Magnetization steps of spins 1/2 on a polyhedron of 16 triangles and 2 quadrilaterals

All 12 sites have spin s = 1/2. H = Σ J Sᵢ·Sⱼ over 28 bonds:
J = 1 on the path 1–2–…–12, 1–6, 1–8, 1–9, 2–4, 2–5, 2–6, 3–9, 3–10, 4–10, 4–11, 5–7, 5–11, 6–8, 7–12, 8–12, 9–12, 10–12
Bound the lowest energy E(S) of each total spin. With M the total Sᶻ, which M are provably the ground state's in H − hM?

Bounds on E(S) are rounded outwards (lower ones down, upper ones up), and the largest ε is rounded up. Gaps, steps and percentages come from the printed numbers.

The polarized state has E(6) = 28×0.25 = 7. A magnon Σ uᵢS⁻ᵢ lowers this by ε if εuᵢ = Σⱼ J sⱼ(uᵢ − uⱼ). Here Σⱼ J sⱼ is 2 on {1,3,7,11} and 2.5 on {2,4,5,6,8,9,10,12}, which leads to ε(ε − 1)(ε − 2)(ε − 3)⁵(ε² − 5ε + 5)² = 0. The largest ε is the top root of ε² − 5ε + 5, just under 3.6181 (2-fold). Magnons are bosons whose hard cores and SᶻSᶻ repulsion (J > 0) only raise the energy, so E(6 − k) ≥ 7 − 3.6181k, and ε is the saturation field.

For S = 3, split H − 3.75M into solvable pieces and their symmetry images, whose minima add up to a lower bound. S(A) sums the spins on the sites A, and a ⊗ b → c gives the sizes of two spins and of their sum. M′ is a piece's own M:
  0.5 S₂·S(1,3) − 0.75M′ is least at 1/2 ⊗ 1 → 1/2: 0.5×(−1) − 0.75×(1/2) = −0.875; likewise S₅·S(7,11), S₉·S(1,3) and S₁₂·S(7,11)
  0.25 S(1,2,6)² − 0.75M′ is least at spin 1/2: 0.25×0.75 − 0.75×(1/2) = −0.1875 [8 images]
  0.25 S(1,6,8)² − 0.75M′ is least at spin 1/2: 0.25×0.75 − 0.75×(1/2) = −0.1875; likewise S(3,4,10)², S(4,10,11)² and S(6,7,8)²
  0.25 S(2,4,5)² − 0.75M′ is least at spin 1/2: 0.25×0.75 − 0.75×(1/2) = −0.1875; likewise S(2,5,6)², S(8,9,12)² and S(9,10,12)²
Bonds in several pieces get their full J: 2×0.5 = 1 on 1–2, 1–6, 2–4, 2–5, 4–10 (and bonds equivalent by symmetry). The pieces' fields total 5×0.75 = 3.75 on every site. Subtract the squares' s(s+1) terms, 9. The sum is −4×0.875 − 8×0.1875 − 4×0.1875 − 4×0.1875 − 9 = −15.5, so at M = S, E(S) ≥ −15.5 + 3.75S.

A moment bound minimizes ⟨H⟩ requiring only ⟨O†O⟩ ≥ 0 for spin polynomials O of a given degree (at degree 3, scalars and vectors on connected sites), and that S² acts as S(S+1) in the moments used. From degree 2 it also uses two facts about a sector's lowest state: ⟨[H, Sᵢ·Sⱼ×Sₖ]⟩ = 0, and ⟨[O, [H, O]]⟩ ≥ 0 for O = Σ c Sᵢ·Sⱼ. At S = 3 the sizes are 15 (<0.1 s), 240 (0.3 s) and 1674 (3 s) moments. Certified bounds on E(S), with the pieces retuned for each S:
S | multiplets | magnons ≥ | pieces ≥ | degree 1 ≥ | degree 2 ≥ | degree 3 ≥ | trial ≤
5 | 11 | 3.381 | 3.250 | −2.231 | 3.266 | 3.381 | 3.382
4 | 54 | −0.237 | −0.500 | −5.107 | −0.071 | 0.118 | 0.166
3 | 154 | −3.855 | −4.250 | −7.354 | −2.704 | −2.575 | −2.462
2 | 275 | −7.473 | −7.334 | −8.978 | −4.635 | −4.492 | −4.323
1 | 297 | −11.091 | −7.750 | −9.997 | −5.869 | −5.693 | −5.579
0 | 132 | −14.709 | −8.000 | −10.454 | −6.353 | −6.164 | −6.142

Relative to the spectrum's width, about 7 + 6.142 = 13.142, the worst gaps to the trial energies are 65% for magnons (at S = 0), 23% for pieces (at S = 2), 43% for degree 1 (at S = 5), 2.4% for degree 2 (at S = 2) and 1.3% for degree 3 (at S = 2).

M = S is lowest wherever its trial energy − hS is below the lower bound − hS′ of every other spin S′. That proves these steps below saturation:
  M = 0 between h = 0 and −5.693 + 6.142 = 0.449
  M = 1 between h = −5.579 + 6.164 = 0.585 and −4.492 + 5.579 = 1.087
  M = 2 between h = −4.323 + 5.693 = 1.37 and −2.575 + 4.323 = 1.748
  M = 3 between h = −2.462 + 4.492 = 2.03 and 0.118 + 2.462 = 2.58
  M = 4 between h = 0.166 + 2.575 = 2.741 and 3.381 − 0.166 = 3.215
  M = 5 between h = 3.382 − 0.118 = 3.264 and 7 − 3.382 = 3.618
The widest of these, at 1/2 of the full M, spans 15% of the saturation field.